The hyperfine ground state of a vacancy with 30 nuclei

A spin 1/2, S₁, has H = Σ A S₁·I (model values, MHz) with 6 × ¹¹B (I = 3/2, A = 24), 6 × ¹⁴N (I = 1, A = 10), 6 × ¹¹B (I = 3/2, A = 5), 6 × ¹⁴N (I = 1, A = 4), 3 × ¹¹B (I = 3/2, A = 1) and 3 × ¹⁴N (I = 1, A = −20). Bound the lowest energy E₀.

Bounds are rounded outwards (lower ones down, upper ones up), term by term in the sums for δ. Errors come from the printed bounds.

E₀ is at least the sum of the minima of H's parts, and for spins a ≤ b a dot product lies between −a(b+1) and ab. Nucleus by nucleus, E₀ ≥ −6×24×(1/2)×(3/2 + 1) − 6×10×(1/2)×(1 + 1) − 6×5×(1/2)×(3/2 + 1) − 6×4×(1/2)×(1 + 1) − 3×1×(1/2)×(3/2 + 1) − 3×20×(1/2)×1 = −335.25.

Call the groups' total spins S₂ to S₇. A star of bonds has no sign problem, so by Perron–Frobenius the ground state has each at its largest size, K = 6×3/2 = 9 for S₂, 6×1 = 6 for S₃, 6×3/2 = 9 for S₄, 6×1 = 6 for S₅, 3×3/2 = 9/2 for S₆ and 3×1 = 3 for S₇. Lieb–Mattis gives its total spin, S = |9 + 6 + 9 + 6 + 9/2 − 3 − 1/2| = 31. The collinear state gives E₀ ≤ −(1/2)×(24×9 + 10×6 + 5×9 + 4×6 + 1×9/2 + 20×3) = −204.75, and group by group E₀ ≥ −24×(1/2)×(9 + 1) − 10×(1/2)×(6 + 1) − 5×(1/2)×(9 + 1) − 4×(1/2)×(6 + 1) − 1×(1/2)×(9/2 + 1) − 20×(1/2)×3 = −226.75.

Slice the couplings into nested layers, each with one coupling to a sum of spins S(…):
  14 S₁·S₂ ≥ −14×(1/2)×(9 + 1) = −70
  5 S₁·S(2,3) ≥ −5×(1/2)×(15 + 1) = −40
  S₁·S(2,3,4) ≥ −1×(1/2)×(24 + 1) = −12.5
  3 S₁·S(2,3,4,5) ≥ −3×(1/2)×(30 + 1) = −46.5
  S₁·S(2…6) ≥ −1×(1/2)×(69/2 + 1) = −17.75
  −20 S₁·S₇ ≥ −20×(1/2)×3 = −30
So E₀ ≥ −216.75.

The negative couplings give at least −30, and the positive ones can be treated better. For spin 1/2 and A > 0 the ground state has every group up and the central spin down, mixed with single flip-flops. Its energy is −ΣAK/2 − δ, where the secular equation reads δ = Σ A²K/(2ΣAK + 2δ − A). Here 2ΣAK = 699 and A²K = 24²×9 = 5184, 10²×6 = 600, 5²×9 = 225, 4²×6 = 96, 1²×9/2 = 4.5. The right side falls with δ, so upper and lower bounds alternate, starting from half the largest A:
  δ ≤ 12 gives δ ≥ 5184/699 + 600/713 + 225/718 + 96/719 + 4.5/722 ≥ 7.416 + 0.841 + 0.313 + 0.133 + 0.006 = 8.709
  δ ≥ 8.709 gives δ ≤ 5184/692.418 + 600/706.418 + 225/711.418 + 96/712.418 + 4.5/715.418 ≤ 7.487 + 0.85 + 0.317 + 0.135 + 0.007 = 8.796
So E₀ ≥ −30 − (699/4 + 8.796) = −213.546.

From above, couple spins of sizes a and b to c (a ⊗ b → c), step by step. In a coupled state Sᵢ acts as gᵢS(X) (projection theorem), with g = 1 at first. Joining X to Y adds the energy G times the product S(X)·S(Y), where G = Σ A gᵢgⱼ over the bonds between them:
  Align S(1,7) to 7/2: g = 1/7 for spin 1/2 and 6/7 for spin 3, inner bonds −20×1.5 = −30.
  Align S(2,3) to 15: g = 2/5 for spin 6 and 3/5 for spin 9.
  Align S(4,5,6) to 39/2: g = 3/13 for spin 9/2, 4/13 for spin 6 and 6/13 for spin 9.
  S(1,7) with S(2,3), 7/2 ⊗ 15 → 23/2: product (143.75 − 15.75 − 240)/2 = −56, G = 24×(1/7)×(3/5) + 10×(1/7)×(2/5) = 92/35, energy −147.2; g scales by (15.75 − 56)/143.75 = −7/25 and 32/25.
  S(1,2,3,7) with S(4,5,6), 23/2 ⊗ 39/2 → 31: product (992 − 143.75 − 399.75)/2 = 224.25, G = 5×(−1/25)×(6/13) + 4×(−1/25)×(4/13) + 1×(−1/25)×(3/13) = −49/325, energy −33.81.
So E₀ ≤ −30 − 147.2 − 33.81 = −211.01, with S = 31.

Diagonalizing 1253 states certifies −213.339 ≤ E₀ ≤ −213.338 MHz. Measured from the upper end, and relative to the 8.588 that it gains below the collinear state, the errors are 1420% for nuclei, 156% for groups, 40% for layers, 2.4% for δ and 27% for the coupled state. At total Sᶻ = 31, ⟨Sᶻ⟩ ≈ −0.474 for S₁, 8.895 for S₂, 5.974 for S₃, 8.985 for S₄, 5.993 for S₅, 4.500 for S₆ and −2.874 for S₇, which add up to it apart from rounding.